The order of the levels of a one-electron model of Hg⁺

In the continuum in three dimensions, H = −½∇² + V(r) in atomic units, with V(r) = −(2 + 78/(1 + 4.4(e^(1.4r) − 1)))/r. The parameters are round model values. A level's label starts with its number of radial nodes plus ℓ + 1. In what order do the bound levels come, as 79 spin-½ particles fill them, and how short a proof does each step have?

Bounds are rounded outwards (lower ones down, upper ones up), and each staircase's heights away from the curve that it bounds, sometimes with an extra margin. Gaps between levels come from the printed numbers.

At a fixed energy ε, w = √r times the radial function obeys w″ = Qw in the variable ln r, with Q = (ℓ + ½)² + 2r²(V − ε). By Sturm's theorem its zeros count the sector's levels below ε, and raising Q can only remove zeros. So a staircase above Q can prove that one level is below ε, and a staircase below Q that the next is above. The table lists consecutive levels from a validated integration, leaving out the deepest, with the running number of states. It then gives the gap to the next level, between the middles of their intervals and relative to the lower one's binding energy, a separating ε, and the fewest steps found for the two staircases, with at most 60 each and round radii.

level | E between | states | gap | ε | steps
4p | −20.95 and −20.94 | 36 | 32% | −16 | 28 + 41
4d | −14.20 and −14.19 | 46 | 63% | −8 | 12 + 6
4f | −5.305 and −5.304 | 60 | 13% | – | none found
5s | −4.613 and −4.612 | 62 | 26% | – | none found
5p | −3.397 and −3.396 | 68 | 59% | −2 | 24 + 27
5d | −1.405 and −1.404 | 78 | 48% | −1.1 | 48 + 41
6s | −0.7339 and −0.7338 | 80 | 34% | – | none found
6p | −0.4866 and −0.4865 | 86 | 47% | −0.33 | 24 + 33
7s | −0.2560 and −0.2559 | 88 | 12% | – | none found
6d | −0.2251 and −0.2250 | 98 | – | – | –
In this model the 79 particles leave one place free in 6s.

One of these pairs of staircases is written out below. On a step of height ±k², let a be k times its length in ln r. Then y = w′/w becomes k(y + k tanh a)/(k + y tanh a) for +k², and k(y − k tan a)/(k + y tan a) for −k². A finite first step starts w at y = k, and the last step adds a zero if it's entered with y < −k. A wall is an infinitely high step, which starts w at zero or ends the count. Each row gives the radius where a step ends, its height (proved in interval arithmetic), a, the new y and the zeros so far. The proof itself uses unrounded a and y.

For 4d < −8, Q = 6.25 − 4r + 16r² − 780r/(22e^(1.4r) − 17), and a staircase above Q must give at least two zeros:
r | height | a | y | zeros
0.039 | 6.26 | – | 2.502 | 0
0.061 | 1.24 | 0.4981 | 1.482 | 0
0.082 | −0.76 | 0.2579 | 0.8642 | 0
0.105 | −2.3 | 0.3750 | 0.2183 | 0
0.135 | −3.64 | 0.4795 | −0.7302 | 0
0.205 | −4.99 | 0.9331 | −6.702 | 0
0.44 | −6.87 | 2.002 | −0.1530 | 1
0.54 | −5.35 | 0.4737 | −1.386 | 1
0.66 | −2.81 | 0.3364 | −2.774 | 1
0.84 | 2.12 | 0.3511 | −6.387 | 1
1.4 | 24.17 | 2.511 | 5.441 | 2
∞ | wall | – | – | 2

For 4f > −8, Q = 12.25 − 4r + 16r² − 780r/(22e^(1.4r) − 17), and a staircase below Q must give no zeros:
r | height | a | y | zeros
0.11 | 2.09 | – | 1.446 | 0
0.16 | 0.16 | 0.1499 | 0.9789 | 0
0.21 | −0.97 | 0.2678 | 0.5568 | 0
0.5 | −1.72 | 1.138 | −1.189 | 0
0.7 | −0.04 | 0.06729 | −2.005 | 0
∞ | 4.17 | – | k ≈ 2.042 | 0